N-representability conditions beyond T1 and T2: 5 electrons in 5 orbitals of C₃⁺ as a chain with spacing 1.35 Å and an angle of 90°

C₃⁺, as a chain with spacing 1.35 Å and an angle of 90°. It lies in the yz plane. We keep 5 electrons in 5 localized ROHF/cc-pVDZ orbitals of the doublet, and freeze the other 12. Filled in the mean field: 1 = σ(C1–C2–C3), 2 = πx(C1–C2–C3). Half filled: 3 = sp(C1). Empty: 4 = π*(C1–C2), 5 = πx*(C1–C2).

H = Σ h_pq E_pq + ½ Σ (pq|rs)(E_pq E_rs − δ_qr E_ps), where E_pq = a_p†a_q + b_p†b_q, and a and b annihilate up and down electrons. Our bounds are for this finite model, defined by these rounded integrals, with h_pq = h_qp, (pq|rs) = (qp|rs) = (rs|pq) and all others zero. All energies are in millihartree.
h11 = −2482, h22 = −2402, h33 = −2389, h44 = −2224, h55 = −2174, h13 = 57, h14 = 40, h25 = 11, h34 = −1
(11|11) = 481, (11|22) = 409, (11|33) = 352, (11|44) = 430, (11|55) = 425, (22|22) = 445, (22|33) = 383, (22|44) = 407, (22|55) = 446, (33|33) = 647, (33|44) = 492, (33|55) = 469, (44|44) = 512, (44|55) = 462, (55|55) = 504
(12|12) = 28, (13|13) = 21, (14|14) = 112, (15|15) = 33, (23|23) = 16, (24|24) = 12, (25|25) = 120, (34|34) = 48, (35|35) = 42, (45|45) = 22
(11|13) = −2, (11|14) = 59, (11|25) = −54, (11|34) = 7, (22|13) = −8, (22|14) = −1, (22|25) = −19, (22|34) = 4, (33|13) = −41, (33|14) = −102, (33|25) = 106, (33|34) = −15, (44|13) = −20, (44|14) = −48, (44|25) = 44, (44|34) = −5, (55|13) = −17, (55|14) = −20, (55|25) = 20, (55|34) = −2
(12|15) = −21, (12|23) = −1, (12|24) = 3, (12|45) = −18, (13|14) = 21, (13|25) = −20, (13|34) = −14, (14|25) = −87, (14|34) = 4, (15|23) = −2, (15|24) = −14, (15|35) = −5, (15|45) = 5, (23|35) = 21, (24|45) = 4, (25|34) = −8

We want a narrow window on the energy E of the lowest doublet. What should we reach for if even the three-index conditions T1 and T2 aren't enough? The variational 2-RDM (two-electron reduced density matrix) lower bound, or bootstrap, is a semidefinite program. Its unknowns are the one- and two-body moments (expectation values), and it minimizes ⟨H⟩ under conditions that the true state meets. The moments that it finds, the minimizer, need not be those of any state. They can be taken real, and averaged over spin rotations and the changes of orbitals' signs that leave H unchanged. For an open shell, averaging over rotations makes the program smaller but the bound weaker. We start with the sum rules ⟨N⟩ = 5, ⟨E_pq N⟩ = 5⟨E_pq⟩ and ⟨S²⟩ = ¾, and with ⟨O†O⟩ ≥ 0 for every O that removes two electrons (the P condition), adds two (Q) or moves one (G). Once we have added the three-index conditions, we set a target for the gap. At each step we try several further conditions, and keep the cheapest that meets the target, or else the cheapest that gains at least three quarters as much as the best.

For orbital 1, say, n1 = E11, m1 = 2 − n1, q1 = n1 − 1, S1 is its spin, and z1, s1 and d1 project on zero, single and double occupation. A configuration lists the number of electrons in each orbital. The upper bound comes from a trial state, here the lowest doublet eigenvector, at −8278.907. Its main configurations, with their weights rounded down, are 22100 92.2%, 11111 2.0%, 20102 1.6%, 02120 1.4%, 12110 0.94%, 21101 0.92%. Numbers are computed in floating point unless they are called proved. Proved bounds are rounded outwards. Unproved energies and gains can be off by 1 in their last digit, as we round them so that they add up. Working uses the printed numbers, an expectation value given without working uses the unrounded moments, and a 0 may be a small number rounded.

P, Q and G give −8288.120, which leaves a gap of 9.213. We show a few of the moments, rounded, in units of 10⁻⁴. We mostly pick ones that differ a lot from the trial state's, or that a test below depends on.
moment | meaning | trial state | minimizer
m2 | holes in πx(C1–C2–C3) | 680 | 870
q3 | excess electrons in sp(C1) | 16 | 35
m1n5 | holes in σ(C1–C2–C3) times electrons in πx*(C1–C2) | 315 | 574
m1q3 | holes in σ(C1–C2–C3) times excess electrons in sp(C1) | 33 | −112
m2n5 | holes in πx(C1–C2–C3) times electrons in πx*(C1–C2) | 1024 | 1329
S4·S5 | spin correlation of π*(C1–C2) and πx*(C1–C2) | −80 | −176
E41E52 | electrons from σ(C1–C2–C3) to π*(C1–C2) and from πx(C1–C2–C3) to πx*(C1–C2) | 2593 | 2991
Against the trial state, the minimizer changes the terms of H that move no electrons by +10.04. Among the others, it saves most on moving two electrons from σ(C1–C2–C3) and πx(C1–C2–C3) to π*(C1–C2) and πx*(C1–C2) (−6.69), then an electron from πx(C1–C2–C3) to πx*(C1–C2) (−3.50), then a pair from σ(C1–C2–C3) to π*(C1–C2) (−3.44).

Erdahl's T1 condition is ⟨O†O + OO†⟩ ≥ 0 for any sum O of products of three annihilators. The three-body terms cancel. T2 is like T1, but for products of a creator followed by two annihilators. The negative eigenvalues of the whole T1 matrix, over spin orbitals, add up to −2205 in those units, with most weight on products of the orbitals 125 (15%), 235 (14%), 134 (13%) and 145 (8%). Those of T2 add up to −9243, led by 4†25 (7%), 5†25 (5%), 2†14 (5%) and 5†35 (5%).

To find the numbered tests, we scan thousands of simple inequalities at the minimizer, and pick a few that it breaks, favouring short ones with a large estimated gain.

(1) An orbital that is empty or doubly occupied acts as a spin ½ (Anderson's pseudospin), which adding a pair flips. W = ¼[(n1 − 1)(n3 − 1) − (E13² + E31²)] is a product of the pseudospins of σ(C1–C2–C3) and sp(C1). It is ¼ or −¾ if neither is singly occupied, and otherwise 0. So W ≤ ¼(1 − s3).
⟨¼(1 − s3) − W⟩ = ⟨¼ − ¼ q3 − ¼ s3 + ¼ m1q3 + ½ E31²⟩ = 2500 − ¼(35) − ¼(9954) + ¼(−112) + ½(−12) ≈ −31, which is impossible. The trial state gives 4.9.

(2) An odd number of electrons in σ(C1–C2–C3), πx(C1–C2–C3) and πx*(C1–C2) leaves a net spin. With Y = m1 + m2 − n5 − 1 and T = S1 + S2 + S5, Y + 2Tz is odd, so its square is at least 1, and averaging over rotations gives 3Y² + 4T² ≥ 3.
⟨Y²⟩ = ⟨1 − m1 − m2 + 3 n5 + 2 z1 + 2 z2 + 2 d5 + 2 m1m2 − 2 m1n5 − 2 m2n5⟩ = 10000 − 800 − 870 + 3(823) + 2(276) + 2(215) + 2(288) + 2(381) − 2(574) − 2(1329) = 9313
⟨T²⟩ = ⟨¾ s1 + ¾ s2 + ¾ s5 + 2 S1·S2 + 2 S1·S5 + 2 S2·S5⟩ = ¾(248) + ¾(439) + ¾(247) + 2(−156) + 2(73) + 2(−124) = 286.5
⟨3Y² + 4T² − 3⟩ = 3(9313) + 4(286.5) − 30000 = −915, which is impossible. The trial state gives 763.

T2′ extends T2 by letting each of its two squares add its own single annihilators, on any of the same orbitals, to O.
Adding all of T1, which costs 875, leaves 2.465. Adding all of T2′ as well, which costs 10455, leaves 1.007.

Step 1. Together they give −8279.914, which leaves a gap of 1.007. We set a target of 0.03.
moment | meaning | trial state | minimizer
S1·S3 | spin correlation of σ(C1–C2–C3) and sp(C1) | −82 | −110
S2·S3 | spin correlation of πx(C1–C2–C3) and sp(C1) | −39 | −81
S3·S5 | spin correlation of sp(C1) and πx*(C1–C2) | −56 | −36
E52 | an electron from πx(C1–C2–C3) to πx*(C1–C2) | −227 | −241
E41E52 | electrons from σ(C1–C2–C3) to π*(C1–C2) and from πx(C1–C2–C3) to πx*(C1–C2) | 2593 | 2688
Against the trial state, the minimizer changes the terms of H that move no electrons by +2.20. Among the others, it saves most on moving two electrons from σ(C1–C2–C3) and πx(C1–C2–C3) to π*(C1–C2) and πx*(C1–C2) (−1.55), then an electron from πx(C1–C2–C3) to πx*(C1–C2) (−0.60), then a pair from πx(C1–C2–C3) to πx*(C1–C2) (−0.55).

We can ask that a few orbitals have a positive reduced density matrix, with only the electron numbers and spins that the other orbitals can complete. Its higher moments are new unknowns, shared with any other condition on those orbitals. Three-positivity is ⟨O†O⟩ ≥ 0 for every O with terms of degree one and three, with the three-body moments as new unknowns.
A condition's cost is its number of Lagrange multipliers: one for an equation or inequality, and r(r + 1)/2 for each spin block with r rows, which makes 1000 for P, Q and G. Its least eigenvalue is that of its matrix at the current minimizer, in the moments' units, with a row for each distinct product of operators. Its gain is the rise in the bound when we add it and solve again. A density matrix has a row for each allowed state. Higher moments are chosen to make the least eigenvalue as large as possible, even where kept conditions share them.
To search for good orbitals for a type and size of condition, we find its least eigenvalue on up to 20 sets, and try those where it is lowest.
condition | cost | least eigenvalue | gain
density matrix of {1,3,4} | 103 | −0.02 | 0.001
density matrix of {1,2,3,4} | 750 | −0.16 | 0.024
density matrix of {1,2,3,5} | 750 | −0.17 | 0.030
density matrix of {1,2,4,5} | 750 | −0.23 | 0.228
density matrices of all triples | 1030 | −0.03 | 0.004
three-positivity on {1,2,4,5} | 5732 | −4.3 | 0.142
We keep the density matrix of {1,2,4,5}, and the gap falls to 0.779.

Step 2.
moment | meaning | trial state | minimizer
S1·S3 | spin correlation of σ(C1–C2–C3) and sp(C1) | −82 | −104
S2·S3 | spin correlation of πx(C1–C2–C3) and sp(C1) | −39 | −64
S3·S5 | spin correlation of sp(C1) and πx*(C1–C2) | −56 | −41
E52 | an electron from πx(C1–C2–C3) to πx*(C1–C2) | −227 | −230
E41E52 | electrons from σ(C1–C2–C3) to π*(C1–C2) and from πx(C1–C2–C3) to πx*(C1–C2) | 2593 | 2648

The Brillouin conditions are ⟨[H, E_pq]⟩ = 0, which holds in any eigenstate.
condition | cost | least eigenvalue | gain
Brillouin conditions | 10 | – | 0.024
density matrix of {1,3,4} | 103 | −0.01 | 0.058
density matrix of {1,2,3,4} | 750 | −0.10 | 0.210
density matrix of {1,2,3,5} | 750 | −0.09 | 0.077
density matrix of {1,3,4,5} | 750 | −0.08 | 0.232
three-positivity on {1,2,3,4} | 5732 | −0.47 | 0.067
three-positivity on {1,2,4,5} | 5732 | 0.29 | 0.000
The last addition has raised the gain of the density matrix of {1,3,4} from 0.001 to 0.058. We keep the density matrix of {1,3,4,5}, and the gap falls to 0.547.

Step 3.
moment | meaning | trial state | minimizer
S1·S3 | spin correlation of σ(C1–C2–C3) and sp(C1) | −82 | −96
S2·S3 | spin correlation of πx(C1–C2–C3) and sp(C1) | −39 | −59
S3·S5 | spin correlation of sp(C1) and πx*(C1–C2) | −56 | −42
E52 | an electron from πx(C1–C2–C3) to πx*(C1–C2) | −227 | −224
E41E52 | electrons from σ(C1–C2–C3) to π*(C1–C2) and from πx(C1–C2–C3) to πx*(C1–C2) | 2593 | 2620

condition | cost | least eigenvalue | gain
density matrix of {1,2,3} | 103 | 0.29 | 0.000
density matrix of {1,2,3,4} | 750 | 0.01 | 0.079
density matrix of {1,2,3,5} | 750 | −0.07 | 0.212
density matrix of {2,3,4,5} | 750 | −0.03 | 0.180
three-positivity on {1,2,3,5} | 5732 | 0.58 | 0.013
The last addition has raised the gain of the density matrix of {1,2,3,5} from 0.077 to 0.212. We keep the density matrix of {1,2,3,5}, and the gap falls to 0.335.

Step 4.
moment | meaning | trial state | minimizer
m1 | holes in σ(C1–C2–C3) | 691 | 709
n4 | electrons in π*(C1–C2) | 657 | 673
s3 | sp(C1) singly occupied | 9968 | 9959
E51E32 | electrons from σ(C1–C2–C3) to πx*(C1–C2) and from πx(C1–C2–C3) to sp(C1) | −119 | −193
E52E14 | electrons from πx(C1–C2–C3) to πx*(C1–C2) and from π*(C1–C2) to σ(C1–C2–C3) | −684 | −661
Against the trial state, the minimizer changes the terms of H that move no electrons by +0.80. Among the others, it saves most on moving two electrons from πx(C1–C2–C3) and π*(C1–C2) to σ(C1–C2–C3) and πx*(C1–C2) (−0.39), then two electrons from σ(C1–C2–C3) and πx(C1–C2–C3) to sp(C1) and πx*(C1–C2) (−0.16), then two electrons from σ(C1–C2–C3) to sp(C1) and π*(C1–C2) (−0.14).

condition | cost | least eigenvalue | gain
density matrix of {2,3,4} | 103 | 0.37 | 0.000
density matrix of {1,2,3,4} | 750 | 0.02 | 0.116
density matrix of {2,3,4,5} | 750 | 0.01 | 0.108
three-positivity on {1,2,3,4} | 5732 | 0.89 | 0.000
The last addition has raised the gain of the density matrix of {1,2,3,4} from 0.079 to 0.116. We keep the density matrix of {1,2,3,4}, and the gap falls to 0.219.

We stop here, at our limit of four steps.

These four additions cost 3000, and fall short of the target. Leaving out each addition in turn would lose 0.675, 0.154, 0.249 and 0.116. With our additions but without T2′, the gap would be 0.497. For the member of the multiplet with Sz = S, which S₊ annihilates, instead of the average over rotations, P, Q, G, T1 and T2′ alone would leave 0.347.

For the conditions that we kept, the Lagrange multipliers write H as a constant plus terms with nonnegative expectation values (a sum-of-squares certificate, too long to print). Rounding them and the trial state, checking in exact arithmetic and rounding the result outwards proves −8279.127 ≤ E ≤ −8278.907.
Evaluating the certificate in the trial state shows where the remaining gap is, rounded so as to add up: 0.104 in all of T2′, 0.080 in the density matrix of {1,2,4,5}, 0.010 in the density matrix of {1,3,4,5}, 0.016 in the density matrix of {1,2,3,5} and 0.009 in the density matrix of {1,2,3,4}. The other conditions have under 0.001 each.